Bounds on the magnetization of the extended Hubbard model on the chain of edge-sharing hexagons at n = 1

Spin-½ electrons move on an infinite one-dimensional lattice with sites A, B, C and D in each cell. Each cell's bonds, with the far end's cell offset in brackets, are of two types:
  α (legs): A–B, C–D, B–A(1), D–C(1), with t = 1
  β (rungs): A–C, with t = 1.5
Coordination numbers are 3 for A and C, and 2 for B and D.

  H = Σ_bonds [−t T_ij + V q_i q_j] + Σ_sites (U/2) q_i²,

with T_ij = Σ_σ (c†_iσ c_jσ + h.c.) and q_i = n_i − 1. Here V = −0.5 and U = 10. There is n = 1 electron per site. Let m be twice the total Sᶻ per site, and e(m) the lowest energy per site at that m. How large can m be in a ground state, with and without a field term −b m?

Bounds are rounded outwards (lower ones down, upper ones up), and the lines' intercepts down; a tiny safety margin can shift even round values. Percentages come from the printed numbers, and the percentage of saturation is rounded up.

Lower bounds come from Anderson's argument. In a symmetry-averaged state equivalent terms have equal means, so one cell of H − 2bSᶻ has the same mean as any cluster operator h with the same total coefficient for each type of term. That mean is at least the lowest level of h over all particle numbers. The equivalent sites are A ~ C and B ~ D. The coefficients are optimized on the sites B0 A1 B1 C1, and then on A0 B0 D0 A1 B1 C1 D1, there with T_ij and S_i·S_j allowed on further pairs (S_i the spin at i), in 5 s a point. Sites are named by position, so B1 is site B of cell 1. Upper bounds are from matrix-product states of bond dimension up to 56. The gap between the two is given relative to the energy 0.3677 that the lowest trial state gains over uncorrelated sites, filled at random so as to minimize just the on-site terms. These have energy 0.

At m = 1/4, with sites numbered from 1 as listed, the coefficients on four sites, at b = 0.14, round to
  h = −4(T_12 + T_23)/2 − 1.5 T_24 + 10.16 q_2² − 0.16 q_4² + 10(q_1² + q_3²)/2 − 2(q_1 q_2 + q_2 q_3)/2 − 0.5 q_2 q_4 − 0.66 Sᶻ_2 + 0.1 Sᶻ_4 − 0.56(Sᶻ_1 + Sᶻ_3)/2.
With 0, 1, 2, … electrons the lowest levels are about 17.50, 7.84, 2.20, −1.953, −1.957, −1.953, 2.20, 7.84, 17.50. The proved minimum gives e ≥ [−1.9572 + 0.14]/4 = −0.4543. A separate certificate, not shown, has less rounded coefficients, and its own minimum over all particle numbers gives −0.4538.

At m = 5/6, the coefficients on four sites, at b = 0.8, round to
  h = −4(T_12 + T_23)/2 − 1.5 T_24 + 10.22 q_2² − 0.22 q_4² + 10(q_1² + q_3²)/2 − 2(q_1 q_2 + q_2 q_3)/2 − 0.5 q_2 q_4 − 2.31 Sᶻ_2 − 0.89 Sᶻ_4 − 3.2(Sᶻ_1 + Sᶻ_3)/2.
The levels are about 17.50, 7.01, 1.40, −3.200, −3.200, −3.200, 1.40, 7.01, 17.50. The proved minimum gives e ≥ [−3.2001 + 0.8 × 10/3]/4 ≥ −0.1334. A separate certificate with less rounded coefficients gives −0.1331.

The table's other lower bounds, including all those on 7 sites, come from separate certificates that are not shown. Unless stated otherwise, what follows uses the better lower bound in each row. Full polarization is m = 1. Each certificate holds at every m, as a line of slope b below e(m).
m | lower bound, 4 sites | lower bound, 7 sites | upper bound | gap | the better bound's line
0 | −0.4674 | −0.3901 | −0.3677 | 6.1% | −0.3901
1/4 | −0.4538 | −0.3733 | −0.3508 | 6.1% | −0.4086 + 0.141m
1/2 | −0.3979 | −0.3180 | −0.3091 | 2.4% | −0.522 + 0.408m
2/3 | −0.2661 | −0.2247 | −0.2119 | 3.5% | −0.6227 + 0.597m
3/4 | −0.1996 | −0.1693 | −0.1612 | 2.2% | −0.6771 + 0.677m
5/6 | −0.1331 | −0.1129 | −0.1086 | 1.2% | −0.6771 + 0.677m
The fully polarized state is a single product state, with e(1) = 0 exactly.

Without a field, no line may lie above a trial energy at the ground state's m. Here the state with m = 0 reaches −0.3677, so m ≤ (−0.3677 + 0.4086)/0.141 ≤ 0.30. That is 30% of saturation at most. By convexity and spin reversal e(0) is the minimum, so full polarization costs at least 0.0000 + 0.3677 = 0.3677 and at most 0.0000 + 0.3901 = 0.3901 per site. To beat the state with m = 5/6, saturation needs b ≥ (0.0000 + 0.1086)/(1/6) ≥ 0.651.

In a field, m minimizes e − bm. A line a + sm and a trial value Φ of e − bm then require a + (s − b)m ≤ Φ.
  At b = 0.1 the state with m = 1/4 reaches −0.3758, so m ≤ (−0.3758 + 0.5220)/(0.408 − 0.1) ≤ 0.48.
  At b = 0.3 the state with m = 1/2 reaches −0.4591, so m ≥ (−0.4591 + 0.4086)/(0.141 − 0.3) ≥ 0.31 and m ≤ (−0.4591 + 0.6227)/(0.597 − 0.3) ≤ 0.56.
  At b = 0.4 the state with m = 1/2 reaches −0.5091, so m ≥ (−0.5091 + 0.4086)/(0.141 − 0.4) ≥ 0.38 and m ≤ (−0.5091 + 0.6227)/(0.597 − 0.4) ≤ 0.58.
  At b = 0.5 the state with m = 1/2 reaches −0.5591, so m ≥ (−0.5591 + 0.4086)/(0.141 − 0.5) ≥ 0.41 and m ≤ (−0.5591 + 0.6227)/(0.597 − 0.5) ≤ 0.66.

Convexity also brackets the field that holds a given m between chords (lower limits under 0.01 are left out):
  m = 1/4: b ≤ (−0.3091 + 0.3733)/0.25 ≤ 0.26
  m = 1/2: b ≥ (−0.3180 + 0.3508)/0.25 ≥ 0.13 and b ≤ (−0.1612 + 0.3180)/0.25 ≤ 0.63
  m = 2/3: b ≥ (−0.2247 + 0.3091)/(1/6) ≥ 0.50 and b ≤ (0.0000 + 0.2247)/(1/3) ≤ 0.68
  m = 3/4: b ≥ (−0.1693 + 0.3091)/0.25 ≥ 0.55 and b ≤ (0.0000 + 0.1693)/0.25 ≤ 0.68
  m = 5/6: b ≥ (−0.1129 + 0.2119)/(1/6) ≥ 0.59 and b ≤ (0.0000 + 0.1129)/(1/6) ≤ 0.68